Where Temple's bound loses for ¹Σg⁺, ³Σu⁺, ¹Σu⁺ and ³Σg⁺ in Li₂⁴⁺ at R = 2 bohr

Two electrons move in the continuum around fixed nuclei: Li(1) and Li(2) are a distance R apart, where R = 2. In atomic units Ĥ = h₁ + h₂ + 1/r₁₂, with h = −∇²/2 − 3/r_Li(1) − 3/r_Li(2). Energies omit the nuclear repulsion, 9/2 = 4.5. The point group is D∞h, of whose rotations about the z axis only multiples of 45° are used to sort the states. In each of the sectors ¹Σg⁺ (totally symmetric), ³Σu⁺ (transforming like z), ¹Σu⁺ and ³Σg⁺, the levels are E₀ ≤ E₁ ≤ …, with each multiplet counted once. How is a trial function's residual spread over kinetic energy, and what does weighting it gain?

Bounds are rounded outwards (lower ones and ρ down, upper ones up), and gaps and percentages come from the printed numbers. Gaps, w and w·m are rounded up, and shares of ‖r‖² down.

Certified lower bounds on the levels of h include −6.109 (1σg), −5.917 (1σu), −2.813 (2σg), −2.229 (3σg) and −2.047 (2σu). Their sums bound the levels of Ĥ, as the repulsion is positive. Bazley's projection, 1/r₁₂ ≥ (Q r₁₂ Q)⁻¹ with Q spanned by the pairs of 40 orbitals, restores part of it:

sector | some low configurations without repulsion | Bazley's E₀ ≥ | Bazley's E₁ ≥
¹Σg⁺ | (1σg)² −12.218, (1σu)² −11.834, 1σg 2σg −8.922 | −11.545 | −10.409
³Σu⁺ | 1σg 1σu −12.026, 1σu 2σg −8.730, 1σg 2σu −8.156 | −11.511 | −8.046
¹Σu⁺ | 1σg 1σu −12.026, 1σu 2σg −8.730, 1σg 2σu −8.156 | −10.449 | −7.932
³Σg⁺ | 1σg 2σg −8.922, 1σg 3σg −8.338, 1σu 2σu −7.964 | −8.228 | −7.889

For a normalized ψ of K symmetrized correlated Gaussians, λ = ⟨Ĥ⟩ is an upper bound and r = (Ĥ − λ)ψ is the residual. If λ < ρ ≤ E₁, then (Ĥ − E₀)(Ĥ − ρ) ≥ 0, which gives Temple's E₀ ≥ λ − ‖r‖²/(ρ − λ). Even with half its kinetic energy, h is certified to stay above −11.9. So with T the electrons' kinetic energy and any s > 0, Ĥ + c ≥ (T + s)/2 for c = 23.8 + s/2. Dividing the product by Ĥ + c discounts the residual's short wavelengths, and gives the weighted bound E₀ ≥ λ − μ(ρ + c)/(ρ − λ) for a certified μ ≥ 2⟨r|(T + s)⁻¹|r⟩. Both norms are rounded up far enough to cover the rounding of λ.

Both norms come from m(t) = ⟨r|exp(−tT)|r⟩, in which kinetic energies above about 1/t are damped: ‖r‖² = m(0), and μ must be at least 2∫exp(−st)m(t)dt over t > 0. That integrand is convex, so trapezoids overestimate it, and any μ ≥ Σ w·m will do. The weight w is exp(−st) times the lengths of the intervals beside t, with 2/s for the unbounded one. Each sector's first table has m for several bases, and that sum for the largest, all rounded up. Its second compares some smaller bases' gaps with their error, estimated by the height δ of their λ above the best one.

¹Σg⁺ has ρ = −10.409, s = 5 and c = 26.3:

t | m, K = 8 | m, K = 32 | m, K = 128 | w | w·m
0 | 13.5 | 2.91 | 0.410 | 2.00×10⁻⁷ | 8.20×10⁻⁸
2×10⁻⁷ | not computed | not computed | 0.0644 | 1.00×10⁻⁶ | 6.44×10⁻⁸
1×10⁻⁶ | not computed | not computed | 0.0129 | 4.80×10⁻⁶ | 6.20×10⁻⁸
5×10⁻⁶ | not computed | 0.821 | 0.00286 | 1.90×10⁻⁵ | 5.44×10⁻⁸
2×10⁻⁵ | not computed | 0.281 | 0.00101 | 9.50×10⁻⁵ | 9.60×10⁻⁸
0.0001 | 4.31 | 0.0799 | 0.000281 | 0.000480 | 1.35×10⁻⁷
0.0005 | 1.22 | 0.0212 | 9.09×10⁻⁵ | 0.00190 | 1.73×10⁻⁷
0.002 | 0.421 | 0.00619 | 3.10×10⁻⁵ | 0.00941 | 2.92×10⁻⁷
0.01 | 0.111 | 0.00120 | 6.33×10⁻⁶ | 0.0457 | 2.90×10⁻⁷
0.05 | 0.0204 | 0.000230 | 9.56×10⁻⁷ | 0.148 | 1.42×10⁻⁷
0.2 | 0.00430 | 3.50×10⁻⁵ | 1.52×10⁻⁷ | 0.203 | 3.09×10⁻⁸

The sum is at most 1.43×10⁻⁶. With μ = 1.43×10⁻⁶ and λ = −11.5382725 the gap is 1.43×10⁻⁶·15.891/1.1292725 ≤ 0.0000202, against Temple's 0.410/1.1292725 ≤ 0.364. So E₀ ∈ [−11.5382927, −11.5382725].

K | λ | δ | ‖r‖² | μ | Temple gap/δ | weighted gap/δ
2 | −11.323 | 0.215 | 43.6 | 0.435 | 222 | 35
4 | −11.478 | 0.0603 | 29.3 | 0.114 | 455 | 28
8 | −11.528 | 0.0103 | 13.5 | 0.0187 | 1171 | 26
16 | −11.5369 | 0.00137 | 6.59 | 0.00320 | 4265 | 33
32 | −11.53816 | 0.000113 | 2.91 | 0.000290 | 22807 | 36

³Σu⁺ has ρ = −8.046, s = 5 and c = 26.3:

t | m, K = 8 | m, K = 32 | m, K = 128 | w | w·m
0 | 12.6 | 1.93 | 0.384 | 2.00×10⁻⁷ | 7.68×10⁻⁸
2×10⁻⁷ | not computed | not computed | 0.0451 | 1.00×10⁻⁶ | 4.51×10⁻⁸
1×10⁻⁶ | not computed | not computed | 0.00530 | 4.80×10⁻⁶ | 2.55×10⁻⁸
5×10⁻⁶ | not computed | 0.246 | 0.000775 | 1.90×10⁻⁵ | 1.48×10⁻⁸
2×10⁻⁵ | not computed | 0.0624 | 0.000289 | 9.50×10⁻⁵ | 2.75×10⁻⁸
0.0001 | 3.41 | 0.0165 | 9.33×10⁻⁵ | 0.000480 | 4.48×10⁻⁸
0.0005 | 0.743 | 0.00498 | 4.02×10⁻⁵ | 0.00190 | 7.64×10⁻⁸
0.002 | 0.203 | 0.00152 | 1.86×10⁻⁵ | 0.00941 | 1.76×10⁻⁷
0.01 | 0.0407 | 0.000351 | 4.87×10⁻⁶ | 0.0457 | 2.23×10⁻⁷
0.05 | 0.00885 | 6.93×10⁻⁵ | 5.56×10⁻⁷ | 0.148 | 8.23×10⁻⁸
0.2 | 0.00174 | 9.79×10⁻⁶ | 3.94×10⁻⁸ | 0.203 | 8.00×10⁻⁹

The sum is at most 8.01×10⁻⁷. With μ = 8.01×10⁻⁷ and λ = −11.50720595 the gap is 8.01×10⁻⁷·18.254/3.46120595 ≤ 0.00000423, against Temple's 0.384/3.46120595 ≤ 0.111. So E₀ ∈ [−11.50721018, −11.50720595].

K | λ | δ | ‖r‖² | μ | Temple gap/δ | weighted gap/δ
2 | −11.314 | 0.193 | 43.6 | 0.420 | 69 | 12
4 | −11.462 | 0.0452 | 29.1 | 0.105 | 188 | 12
8 | −11.5029 | 0.00431 | 12.6 | 0.00979 | 846 | 12
16 | −11.50683 | 0.000376 | 4.22 | 0.000919 | 3243 | 13
32 | −11.507175 | 3.10×10⁻⁵ | 1.93 | 8.04×10⁻⁵ | 17988 | 14

¹Σu⁺ has ρ = −7.932, s = 5 and c = 26.3:

t | m, K = 8 | m, K = 32 | m, K = 128 | w | w·m
0 | 13.2 | 2.60 | 0.381 | 1.00×10⁻⁶ | 3.81×10⁻⁷
1×10⁻⁶ | not computed | not computed | 0.0178 | 5.00×10⁻⁶ | 8.90×10⁻⁸
5×10⁻⁶ | not computed | not computed | 0.00523 | 1.90×10⁻⁵ | 9.94×10⁻⁸
2×10⁻⁵ | not computed | 0.306 | 0.00178 | 9.50×10⁻⁵ | 1.70×10⁻⁷
0.0001 | 5.30 | 0.0997 | 0.000550 | 0.000480 | 2.64×10⁻⁷
0.0005 | 1.86 | 0.0328 | 0.000182 | 0.00190 | 3.46×10⁻⁷
0.002 | 0.664 | 0.0102 | 6.04×10⁻⁵ | 0.00941 | 5.69×10⁻⁷
0.01 | 0.143 | 0.00199 | 1.33×10⁻⁵ | 0.0457 | 6.08×10⁻⁷
0.05 | 0.0245 | 0.000404 | 2.06×10⁻⁶ | 0.148 | 3.05×10⁻⁷
0.2 | 0.00408 | 6.33×10⁻⁵ | 2.55×10⁻⁷ | 0.203 | 5.18×10⁻⁸

The sum is at most 2.89×10⁻⁶. With μ = 2.89×10⁻⁶ and λ = −10.3101668 the gap is 2.89×10⁻⁶·18.368/2.3781668 ≤ 0.0000224, against Temple's 0.381/2.3781668 ≤ 0.161. So E₀ ∈ [−10.3101892, −10.3101668].

K | λ | δ | ‖r‖² | μ | Temple gap/δ | weighted gap/δ
2 | −10.117 | 0.193 | 35.7 | 0.390 | 85 | 17
4 | −10.259 | 0.0512 | 22.8 | 0.108 | 191 | 17
8 | −10.298 | 0.0122 | 13.2 | 0.0247 | 457 | 16
16 | −10.3082 | 0.00197 | 5.94 | 0.00446 | 1269 | 18
32 | −10.30998 | 0.000187 | 2.60 | 0.000452 | 5847 | 19

³Σg⁺ has ρ = −7.889, s = 5 and c = 26.3:

t | m, K = 16 | m, K = 64 | m, K = 256 | w | w·m
0 | 9.93 | 1.69 | 0.385 | 1.00×10⁻⁶ | 3.85×10⁻⁷
1×10⁻⁶ | not computed | not computed | 0.0589 | 5.00×10⁻⁶ | 2.95×10⁻⁷
5×10⁻⁶ | not computed | not computed | 0.0123 | 1.90×10⁻⁵ | 2.34×10⁻⁷
2×10⁻⁵ | not computed | 0.195 | 0.00350 | 9.50×10⁻⁵ | 3.33×10⁻⁷
0.0001 | 4.46 | 0.0608 | 0.00104 | 0.000480 | 5.00×10⁻⁷
0.0005 | 1.73 | 0.0164 | 0.000381 | 0.00190 | 7.24×10⁻⁷
0.002 | 0.595 | 0.00555 | 0.000156 | 0.00941 | 1.47×10⁻⁶
0.01 | 0.140 | 0.00128 | 4.07×10⁻⁵ | 0.0457 | 1.86×10⁻⁶
0.05 | 0.0262 | 0.000251 | 7.16×10⁻⁶ | 0.148 | 1.06×10⁻⁶
0.2 | 0.00413 | 4.24×10⁻⁵ | 9.16×10⁻⁷ | 0.203 | 1.86×10⁻⁷

The sum is at most 7.05×10⁻⁶. With μ = 7.05×10⁻⁶ and λ = −8.215247 the gap is 7.05×10⁻⁶·18.411/0.326247 ≤ 0.000398, against Temple's 0.385/0.326247 ≤ 1.19. So E₀ ∈ [−8.215645, −8.215247].

K | λ | δ | ‖r‖² | μ | Temple gap/δ | weighted gap/δ
4 | −7.998 | 0.217 | 18.9 | 0.120 | 799 | 93
8 | −8.145 | 0.0702 | 17.6 | 0.102 | 979 | 104
16 | −8.203 | 0.0122 | 9.93 | 0.0232 | 2592 | 112

At most 2.72 m(t) of ‖r‖² can lie at kinetic energies T < 1/t, so the rest lies higher. That share is shown for the largest basis, using a lower bound on its ‖r‖². The table also gives the factors by which the error and the two norms fall as K grows, and the enclosure's width relative to the ionization energy (the ion's ground energy, from a separate trial function, less this level's upper bound: −6.108 + 11.538 = 5.430 for ¹Σg⁺, −6.108 + 11.507 = 5.399 for ³Σu⁺, −6.108 + 10.310 = 4.202 for ¹Σu⁺, −6.108 + 8.215 = 2.107 for ³Σg⁺).

sector | share of ‖r‖² | K | δ falls by | μ by | ‖r‖² by | width | seconds for the largest basis
¹Σg⁺ | 1 − 2.72·0.0129/0.408 ≥ 91% at T > 1000000 | 8 → 32 | 91 | 64 | 4.6 | 0.00037% | 19
³Σu⁺ | 1 − 2.72·0.00530/0.382 ≥ 96% at T > 1000000 | 8 → 32 | 139 | 122 | 6.5 | 0.000078% | 18
¹Σu⁺ | 1 − 2.72·0.0178/0.380 ≥ 87% at T > 1000000 | 8 → 32 | 65 | 55 | 5.1 | 0.00053% | 18
³Σg⁺ | 1 − 2.72·0.0123/0.383 ≥ 91% at T > 200000 | 4 → 16 | 18 | 5.2 | 1.9 | 0.019% | 57